Anticommuting sets for the cluster model in a field on a wheel with six spokes

Each site has a spin ½ with Pauli matrices X, Y, Z, and a string is a product of these. Enclose the lowest eigenvalue E₀ of
  (a) H = −X₁Z₂Z₆Z₇ − Z₁X₂Z₃Z₇ − Z₂X₃Z₄Z₇ − Z₃X₄Z₅Z₇ − Z₄X₅Z₆Z₇ − Z₁Z₅X₆Z₇ − 2Z₁Z₂Z₃Z₄Z₅Z₆X₇ − Y₁ − Y₂ − Y₃ − Y₄ − Y₅ − Y₆ − Y₇
  (b) H = −3X₁Z₂Z₆Z₇ − 3Z₁X₂Z₃Z₇ − 3Z₂X₃Z₄Z₇ − 3Z₃X₄Z₅Z₇ − 3Z₄X₅Z₆Z₇ − 3Z₁Z₅X₆Z₇ − 3Z₁Z₂Z₃Z₄Z₅Z₆X₇ − 2X₁ − X₂ − 2X₃ − X₄ − 2X₅ − X₆ − 3X₇

Bounds are rounded outwards (lower ones down, upper ones up). Percentages come from the rounded numbers as printed.

(a) Giving each term its own lowest eigenvalue, E₀ ≥ −15. These terms anticommute:
  X₁Z₂Z₆Z₇ with Y₁, Y₂, Y₆, Y₇
  Z₁X₂Z₃Z₇ with Y₁, Y₂, Y₃, Y₇
  Z₂X₃Z₄Z₇ with Y₂, Y₃, Y₄, Y₇
  Z₃X₄Z₅Z₇ with Y₃, Y₄, Y₅, Y₇
  Z₄X₅Z₆Z₇ with Y₄, Y₅, Y₆, Y₇
  Z₁Z₅X₆Z₇ with Y₁, Y₅, Y₆, Y₇
  Z₁Z₂Z₃Z₄Z₅Z₆X₇ with Y₁, Y₂, Y₃, Y₄, Y₅, Y₆, Y₇
A sum Σ aP of mutually anticommuting strings squares to Σ a², so it is at least −√(Σ a²). Splitting the terms into such groups,
  −Y₁ − 2Z₁Z₂Z₃Z₄Z₅Z₆X₇ ≥ −√(1 + 4) = −√5
  −Y₂ − Z₁X₂Z₃Z₇ ≥ −√(1 + 1) = −√2
  −Y₃ − Z₂X₃Z₄Z₇ ≥ −√(1 + 1) = −√2
  −Y₄ − Z₃X₄Z₅Z₇ ≥ −√(1 + 1) = −√2
  −Y₅ − Z₁Z₅X₆Z₇ ≥ −√(1 + 1) = −√2
  −Y₆ − X₁Z₂Z₆Z₇ ≥ −√(1 + 1) = −√2
  −Z₄X₅Z₆Z₇ − Y₇ ≥ −√(1 + 1) = −√2
and E₀ ≥ −6√2 − √5 ≥ −10.7214.

Putting a = ⟨P⟩ gives Σ⟨P⟩² ≤ 1 on any such set. These inequalities can be added with weights, even where the sets overlap. The weighted sets
  1 × {Z₁Z₂Z₃Z₄Z₅Z₆X₇, Y₁}
  6 × {Z₁Z₂Z₃Z₄Z₅Z₆X₇, Y₂}
  4 × {Z₁Z₂Z₃Z₄Z₅Z₆X₇, Y₃}
  5 × {Z₁X₂Z₃Z₇, Y₁}
  5 × {Z₂X₃Z₄Z₇, Y₄}
  2 × {Z₃X₄Z₅Z₇, Y₃}
  1 × {Z₃X₄Z₅Z₇, Y₄}
  2 × {Z₃X₄Z₅Z₇, Y₅}
  4 × {Z₁Z₅X₆Z₇, Y₅}
  1 × {Z₁Z₅X₆Z₇, Y₆}
  5 × {X₁Z₂Z₆Z₇, Y₆}
  1 × {X₁Z₂Z₆Z₇, Y₇}
  5 × {Z₄X₅Z₆Z₇, Y₇}
add up to 6⟨X₁Z₂Z₆Z₇⟩² + 5⟨Z₁X₂Z₃Z₇⟩² + 5⟨Z₂X₃Z₄Z₇⟩² + 5⟨Z₃X₄Z₅Z₇⟩² + 5⟨Z₄X₅Z₆Z₇⟩² + 5⟨Z₁Z₅X₆Z₇⟩² + 11⟨Z₁Z₂Z₃Z₄Z₅Z₆X₇⟩² + 6⟨Y₁⟩² + 6⟨Y₂⟩² + 6⟨Y₃⟩² + 6⟨Y₄⟩² + 6⟨Y₅⟩² + 6⟨Y₆⟩² + 6⟨Y₇⟩² ≤ 42. By Cauchy–Schwarz, with each squared coupling divided by its coefficient in that sum,
  ⟨H⟩² ≤ 42·(1/6 + 1/5 + 1/5 + 1/5 + 1/5 + 1/5 + 4/11 + 1/6 + 1/6 + 1/6 + 1/6 + 1/6 + 1/6 + 1/6) = 1246/11,
so E₀ ≥ −10.6430.

For an upper bound, start from the state with Z₁Z₂Z₃Z₄Z₅Z₆X₇ = Z₁X₂Z₃Z₇ = Z₂X₃Z₄Z₇ = Z₃X₄Z₅Z₇ = Z₁Z₅X₆Z₇ = X₁Z₂Z₆Z₇ = Z₄X₅Z₆Z₇ = 1. With c = cos θ and s = sin θ, U = exp(iθG/2) has U†PU = cP + i·sPG if P anticommutes with G. Apply U in turn for
  G = X₂X₃Z₄Z₇, c₁ = 40/41, s₁ = 9/41
  G = X₄X₅Z₆Z₇, c₂ = 40/41, s₂ = 9/41
  G = Z₁X₅X₆Z₇, c₃ = 40/41, s₃ = 9/41
  G = X₁X₂Z₃Z₇, c₄ = 40/41, s₄ = 9/41
Only products of the fixed strings have nonzero means in the starting state, so ⟨X₁Z₂Z₆Z₇⟩ = ⟨Z₁X₂Z₃Z₇⟩ = c₁c₄ − s₁s₂s₃s₄ = 2683039/2825761, ⟨Z₂X₃Z₄Z₇⟩ = c₁c₂ = 1600/1681, ⟨Z₃X₄Z₅Z₇⟩ = ⟨Z₄X₅Z₆Z₇⟩ = c₂c₃ = 1600/1681, ⟨Z₁Z₅X₆Z₇⟩ = c₃c₄ = 1600/1681, ⟨Z₁Z₂Z₃Z₄Z₅Z₆X₇⟩ = c₁c₂c₃c₄ = 2560000/2825761, ⟨Y₁⟩ = s₁s₂s₃c₄ + c₁s₄ = 634320/2825761, ⟨Y₂⟩ = s₁c₄ + c₁s₂s₃s₄ = 634320/2825761, ⟨Y₃⟩ = ⟨Y₆⟩ = ⟨Y₇⟩ = 0, ⟨Y₄⟩ = s₂ = 9/41, ⟨Y₅⟩ = s₃ = 9/41. This gives ⟨H⟩ = −2683039/2825761 − 2683039/2825761 − 1600/1681 − 1600/1681 − 1600/1681 − 1600/1681 − 2·(2560000/2825761) − 634320/2825761 − 634320/2825761 − 9/41 − 9/41 ≤ −8.4061.

Hence −10.6430 ≤ E₀ ≤ −8.4061, a gap of 27% of the trial energy's depth below the spectrum's mean (at 0). Numerically (uncertified) E₀ ≈ −8.9895, so the lower bound has 74% of the slack. In the numerical ground state the sets have Σ⟨P⟩² ≈ 0.72, 0.72, 0.72, 0.78, 0.78, 0.78, 0.78, 0.78, 0.78, 0.78, 0.78, 0.68, 0.68. Equality in the bound would need, among other things, ⟨Y₇⟩ ≈ 0.66, ⟨Y₁⟩ ≈ 0.66 and ⟨Y₂⟩ ≈ 0.66, where that state has 0.32, 0.44 and 0.44.

(b) Term by term, E₀ ≥ −33. These terms anticommute:
  X₁Z₂Z₆Z₇ with X₂, X₆, X₇
  Z₁X₂Z₃Z₇ with X₁, X₃, X₇
  Z₂X₃Z₄Z₇ with X₂, X₄, X₇
  Z₃X₄Z₅Z₇ with X₃, X₅, X₇
  Z₄X₅Z₆Z₇ with X₄, X₆, X₇
  Z₁Z₅X₆Z₇ with X₁, X₅, X₇
  Z₁Z₂Z₃Z₄Z₅Z₆X₇ with X₁, X₂, X₃, X₄, X₅, X₆
Grouping the terms,
  −2X₁ − 3Z₁Z₂Z₃Z₄Z₅Z₆X₇ ≥ −√(4 + 9) = −√13
  −X₂ − 3Z₂X₃Z₄Z₇ ≥ −√(1 + 9) = −√10
  −2X₃ − 3Z₁X₂Z₃Z₇ ≥ −√(4 + 9) = −√13
  −X₄ − 3Z₄X₅Z₆Z₇ ≥ −√(1 + 9) = −√10
  −2X₅ − 3Z₁Z₅X₆Z₇ ≥ −√(4 + 9) = −√13
  −X₆ − 3X₁Z₂Z₆Z₇ ≥ −√(1 + 9) = −√10
  −3X₇ − 3Z₃X₄Z₅Z₇ ≥ −√(9 + 9) = −3√2
and E₀ ≥ −3√2 − 3√10 − 3√13 ≥ −24.5462.

The weighted sets
  2 × {Z₁Z₂Z₃Z₄Z₅Z₆X₇, X₁}
  1 × {Z₁X₂Z₃Z₇, X₃}
  1 × {Z₁X₂Z₃Z₇, X₇}
  1 × {Z₂X₃Z₄Z₇, X₂}
  1 × {Z₂X₃Z₄Z₇, X₇}
  2 × {Z₃X₄Z₅Z₇, X₃}
  2 × {Z₁Z₅X₆Z₇, X₅}
  1 × {X₁Z₂Z₆Z₇, X₆}
  1 × {X₁Z₂Z₆Z₇, X₇}
  1 × {Z₄X₅Z₆Z₇, X₄}
  1 × {Z₄X₅Z₆Z₇, X₇}
add up to 2⟨X₁Z₂Z₆Z₇⟩² + 2⟨Z₁X₂Z₃Z₇⟩² + 2⟨Z₂X₃Z₄Z₇⟩² + 2⟨Z₃X₄Z₅Z₇⟩² + 2⟨Z₄X₅Z₆Z₇⟩² + 2⟨Z₁Z₅X₆Z₇⟩² + 2⟨Z₁Z₂Z₃Z₄Z₅Z₆X₇⟩² + 2⟨X₁⟩² + ⟨X₂⟩² + 3⟨X₃⟩² + ⟨X₄⟩² + 2⟨X₅⟩² + ⟨X₆⟩² + 4⟨X₇⟩² ≤ 14. By Cauchy–Schwarz,
  ⟨H⟩² ≤ 14·(9/2 + 9/2 + 9/2 + 9/2 + 9/2 + 9/2 + 9/2 + 4/2 + 1 + 4/3 + 1 + 4/2 + 1 + 9/4) = 3535/6,
so E₀ ≥ −24.2728.

For an upper bound, start from the state with Z₁Z₂Z₃Z₄Z₅Z₆X₇ = Z₁X₂Z₃Z₇ = Z₂X₃Z₄Z₇ = Z₃X₄Z₅Z₇ = Z₁Z₅X₆Z₇ = X₁Z₂Z₆Z₇ = Z₄X₅Z₆Z₇ = 1. Apply U in turn for
  G = Z₄X₅Z₆Y₇, c₁ = 40/41, s₁ = −9/41
  G = Y₁Z₂Z₃Z₄Z₅Z₆X₇, c₂ = 40/41, s₂ = −9/41
  G = Z₃X₄Y₅Z₇, c₃ = 40/41, s₃ = −9/41
  G = Y₃X₄Z₅Z₇, c₄ = 40/41, s₄ = −9/41
Then ⟨X₁Z₂Z₆Z₇⟩ = ⟨Z₂X₃Z₄Z₇⟩ = ⟨Z₄X₅Z₆Z₇⟩ = c₁ = 40/41, ⟨Z₁X₂Z₃Z₇⟩ = c₁c₂c₄ = 64000/68921, ⟨Z₃X₄Z₅Z₇⟩ = c₁c₃c₄ = 64000/68921, ⟨Z₁Z₅X₆Z₇⟩ = c₁c₂c₃ = 64000/68921, ⟨Z₁Z₂Z₃Z₄Z₅Z₆X₇⟩ = c₂c₃c₄ = 64000/68921, ⟨X₁⟩ = −s₂ = 9/41, ⟨X₂⟩ = ⟨X₄⟩ = ⟨X₆⟩ = 0, ⟨X₃⟩ = −c₁c₃s₄ = 14400/68921, ⟨X₅⟩ = −c₁s₃c₄ = 14400/68921, ⟨X₇⟩ = −s₁c₃c₄ = 14400/68921. This gives ⟨H⟩ = −3·(40/41) − 3·(64000/68921) − 3·(40/41) − 3·(64000/68921) − 3·(40/41) − 3·(64000/68921) − 3·(64000/68921) − 2·(9/41) − 2·(14400/68921) − 2·(14400/68921) − 3·(14400/68921) ≤ −21.8252.

Hence −24.2728 ≤ E₀ ≤ −21.8252, a gap of 11% of the trial energy's depth below the spectrum's mean (at 0). Numerically E₀ ≈ −22.1452, so the lower bound has 87% of the slack. In the ground state the sets have Σ⟨P⟩² ≈ 0.86, 0.92, 0.88, 0.95, 0.97, 0.92, 0.92, 0.95, 0.97, 0.95, 0.97. Equality in the bound would need, among other things, ⟨X₇⟩ ≈ 0.43, ⟨X₁⟩ ≈ 0.58 and ⟨X₅⟩ ≈ 0.58, where that state has 0.18, 0.26 and 0.26.